Delsarte–Yudin and Cohn–Woo three-point bounds for 18 particles on the sphere S¹³ with the Coulomb repulsion 1/r

N = 18 classical particles lie on the unit sphere in ℝ¹⁴, and r is the chord between two. The energy E sums 1/r over all 153 pairs, and E₀ is its minimum.

Bounds are rounded outwards (lower ones down, upper ones up). The percentages that pairs and triples leave or close come from the printed bounds.

With t = x·y = 1 − r²/2, a pair has f(t) = 1/(2 − 2t)^(1/2). The zonal polynomials of S¹³ are P₁ = t, P₂ = (14t² − 1)/13, P₃ = (16t³ − 3t)/13, P₄ = (96t⁴ − 32t² + 1)/65, … By the addition theorem, each structure factor S_k = 1 + (1/9) Σ_pairs P_k(t) is a sum of squares. For h = Σ c_k P_k,
E = 162 c₀ − 9 h(1) + Σ_pairs (f − h) + 9 Σ_(k≥1) c_k S_k,
so E₀ ≥ 162 c₀ − 9 h(1) if h ≤ f and c₁, c₂, … ≥ 0.

Where should h touch f? The uniform moments are ⟨t^j⟩ = 0, 1/14, 0, … If S₁ to S_m vanished, a particle's 17 partners would have Σ t^j = 18⟨t^j⟩ − 1 = −1, 2/7, −1, … up to j = m. Rule m, the Gauss or Radau quadrature for these sums, puts w partners at each root t of a polynomial. As f's derivatives are nonnegative, its Hermite interpolant there is an h ≤ f. Each has c_k ≥ 0, and proves E₀ ≥ 9 Σ w f. The last column is the rule's own 1 + Σ w P_(m+1)(t), which no real configuration can make negative. All entries are calculated from the unrounded t and w.
m | polynomial | t (w) | f(t) | lower bound | S_(m+1)
1 | 17t + 1 | −1/17 (17) | 0.6872 | 105.139 | −0.24
2 | (t + 1)(112t + 5) | −1 (0.25), −0.045 (16.75) | 0.5000, 0.6918 | 105.414 | 0.92
At m = 3, 21t² + 91t + 5 has a root outside (−1, 1). Rule 2 has S₄ = 1.5, S₅ = 0.69, S₆ = 1.2, S₇ = 0.77, S₈ = 1.3, and nothing negative up to k = 14, so by duality those degrees add nothing.

For an explicit h of degree 2, round the nodes to −1, −0.05, −0.05 (doubled where h is tangent). Calculated unrounded and shown to 5 decimals, f's divided differences are
order 0: 0.5, 0.69007, 0.69007
order 1: 0.20007, 0.3286
order 2: 0.1353
h = 0.5 + 0.20007(t + 1) + 0.1353(t + 1)(t + 0.05)
= 0.70683 + 0.34213t + 0.1353t²
= 0.7165 + 0.34213 P₁ + 0.12563 P₂.
Here f − h = (t + 1)(t + 0.05)² f⁽³⁾(ξ)/6 ≥ 0, h(1) = 1.1843 and E₀ ≥ 105.41.

Could real particles follow rule 2? Call its shells A, B. The polynomials ℓ_a = Σ ℓ_ak P_k that are 1 on shell a and 0 on the others are −0.0467 − 1.0467 P₁, 1.0467 + 1.0467 P₁. Sums of their products would be uniform averages, so a pair in shell c, at t, would carry 18 Σ ℓ_ak ℓ_bk P_k(t)/n_k − ℓ_a(1)δ_bc − ℓ_b(1)δ_ac triangles with the other sides a and b, where n_k = 1, 14 counts harmonics. The table uses the unrounded t and ℓ.
ab on c | Gram determinant | count
AA on A | −4 | 0.818
AB on A | −1.091 | −1.565
BB on A | −0.008 | 18.313
AA on B | −1.091 | −0.024
AB on B | −0.008 | 0.276
BB on B | 0.994 | 15.472
The count is negative for AB on A and AA on B. The count is positive, although a negative determinant forbids the triangle, for AA on A, BB on A and AB on B.

For three distinct particles x, y, z let u = x·y, v = x·z, p = y·z − uv and q = (1 − u²)(1 − v²). The zonal polynomials of the azimuths about x become Q₀ = 1, Q₁ = p, Q₂ = (13p² − q)/12, Q₃ = (5p³ − pq)/4, Q₄ = (85p⁴ − 30p²q + q²)/56, Q₅ = (323p⁵ − 170p³q + 15pq²)/168, … Averaged over triples, M_k[i, j] = 16⟨u^i v^j Q_k⟩ + ⟨u^(i+j) (1 − u²)^k⟩ is positive semidefinite, by the same addition theorem, and the Gram determinant requires q ≥ p². A semidefinite program adds this up to total degree D, and interval arithmetic verifies its bound.
D | moments | nearest shells t (w) with w > 0.06, uncertified | lower bound | seconds
4 | 10 | −1 (0.3), −0.06 (11.5), −0.01 (5.2) | 105.437 | 0.06
6 | 22 | −0.87 (0.3), −0.06 (11.9), 1×10⁻⁵ (4.7) | 105.4637 | 0.2
8 | 40 | −1 (0.1), −0.94 (0.1), −0.17 (3.4), −0.02 (13.4) | 105.4996 | 0.2
10 | 66 | −1 (0.2), −0.13 (6), 0.0001 (10.8) | 105.5003 | 0.6
12 | 101 | −1 (0.2), −0.13 (6), 0 (10.8) | no gain | 1.5
14 | 146 | −1 (0.2), −0.13 (6), 0 (10.8) | no gain | 2.3

The best of 1000 numerical descents has, numerically, 2 kinds of site (10 + 8). Its pairs lie at t = −1/3 (×12), −1/4 (×20), 0 (×121), where f = 0.6124, 0.6325, 0.7071. Its verified energy gives 105.5003 ≤ E₀ ≤ 105.5576. Random positions average 111.619, so the correlation energy (the amount that the upper bound saves) is 6.061. Pairs alone leave 2.4% of the correlation energy. Triples close 16.0% of that at D = 4, 34.6% at D = 6, 59.6% at D = 8, 60.1% at D = 10, 60.1% at D = 12 and 60.1% at D = 14, leaving 0.95%.

At D = 8 the gain over pairs (uncertified) falls to 21% without M₁ and 12% without M₂. It stays above 95% without any one of q ≥ p², M₀, M₃ and M₄. At D = 12, S₁ to S₄ are 0, 0.025, 0.96, 1.4 in the relaxed optimum (where 0 means under 10⁻⁴) and 0, 0.0014, 1.1, 1.2 in the trial. On the trial, the certificate's slack comes from M₂ (63%), pairs off the contacts (24%), penalized triangles (10%) and smaller terms (3%). No pair's slack can exceed the gap, so interval bounds on it show that a ground state has every r ≥ 0.34.